The transverse-field Ising model on an 8-site fragment of the face-centred cubic lattice, at Γ = 1.5

With Pauli matrices on 8 sites, H = C − Γ Σ Xᵢ and C = Σ J ZᵢZⱼ over 14 bonds:
J = −1 on 1–2, 1–3, 1–4, 1–5, 2–4, 2–5, 2–6, 3–4, 4–5, 5–6, 5–7, 5–8, 6–8, 7–8
Bound the lowest energy E₀.

Bounds are rounded outwards (lower ones down, upper ones up), and the values g(b) are rounded down before they are summed. Errors come from the printed bounds.

C is least, −14, in 2 configurations, such as all up. So −14 − 8×1.5 = −26 ≤ E₀ ≤ −14. Give each site half of its bonds' energy, of size at most ½Σ|J|. Xᵢ anticommutes with that, so E₀ ≥ −2×√(1.5² + 1²) − 2×√(1.5² + 1.5²) − 3×√(1.5² + 2²) − √(1.5² + 3²) ≥ −18.703.

No off-diagonal element is positive, so E₀ ≥ min Hψ/ψ over configurations, for any ψ > 0 (Barta). Take ψ = r^(C/2) with r = 0.736. If flipping site i raises C by 2bᵢ, then Hψ/ψ = Σ g(bᵢ) with g(b) = −b/2 − 1.5×0.736ᵇ, which is at least −3.239 at b = 6, −2.441 at 4, −2.099 at 3, −1.813 at 2, −1.604 at 1, −1.5 at 0, −1.539 at −1, −1.77 at −2, −2.263 at −3, −3.112 at −4, −6.437 at −6. The worst configuration at each value of C:
C | configurations | down spins of the worst | Hψ/ψ
−14 | 2 | {} | g(6) + 3g(4) + 2g(3) + 2g(2) ≥ −18.386
−10 | 4 | {3} | g(6) + g(4) + 2g(3) + 3g(2) + g(−2) ≥ −17.087
−8 | 6 | {1…7} | 4g(4) + g(2) + g(1) + g(0) + g(−3) ≥ −16.944
−6 | 20 | {1} | g(4) + 2g(3) + 3g(2) + g(0) + g(−4) ≥ −16.69
−4 | 12 | {6,7} | 2g(4) + 3g(2) + g(−1) + g(−2) + g(−3) ≥ −15.893
−2 | 40 | {5} | 4g(2) + 2g(1) + g(0) + g(−6) ≥ −18.397
0 | 56 | {1,3…7} | 4g(2) + g(0) + g(−1) + g(−3) + g(−4) ≥ −15.666
2 | 58 | {3,5} | g(2) + 2g(1) + 3g(0) + g(−2) + g(−6) ≥ −17.728
4 | 52 | {1,6,7} | g(2) + 3g(0) + g(−1) + g(−2) + g(−3) + g(−4) ≥ −14.997
6 | 4 | {2,3,5} | g(1) + g(0) + g(−1) + 4g(−2) + g(−4) ≥ −14.835
8 | 2 | {1,4,6,7} | g(−1) + 6g(−2) + g(−3) ≥ −14.422
So Barta's bound is E₀ ≥ −18.397.

The eigenvector certifies −16.91357 ≤ E₀ ≤ −16.91356. It has mean X ≈ 0.49, and weight ≈ 0.58 on the 2 minima of C. Optimized Barta and Rayleigh bounds, with sizes counted after symmetry, and errors from that upper end relative to the 2.91356 that it gains below −14:
  log ψ ∝ C (1 parameter): −18.384 (50%) and −16.630 (9.7%)
  a weight per bond (11 parameters): −17.642 (25%) and −16.675 (8.2%)
  + ZᵢZⱼ at distance 2 (19 parameters): −17.278 (13%) and −16.837 (2.6%)
  + all ZᵢZⱼ (22 parameters): −17.232 (11%) and −16.846 (2.3%)
  + any function of each bᵢ (32 parameters): −16.980 (2.3%) and −16.9080 (0.19%)
Minimizing ⟨H⟩ subject only to ⟨O†O⟩ ≥ 0 needs no enumeration. It gives −17.264 (12%; 73 moments) with O spanned by 1 and single Paulis, −17.264 (12%; 160 moments) with bond ZZ too and −16.936 (0.77%; 854 moments, 0.8 s) with all bond strings.

The two simple lower bounds at other fields, each retuned:
Γ | anticommutation ≥ | r | Barta ≥ | E₀ ≤
0.25 | −14.17 | 0.53 | −14.28 | −14.08
1 | −16.31 | 0.681 | −16.31 | −15.28
3 | −28.10 | 0.837 | −27.18 | −25.72
10 | −81.36 | 0.9493 | −80.82 | −80.38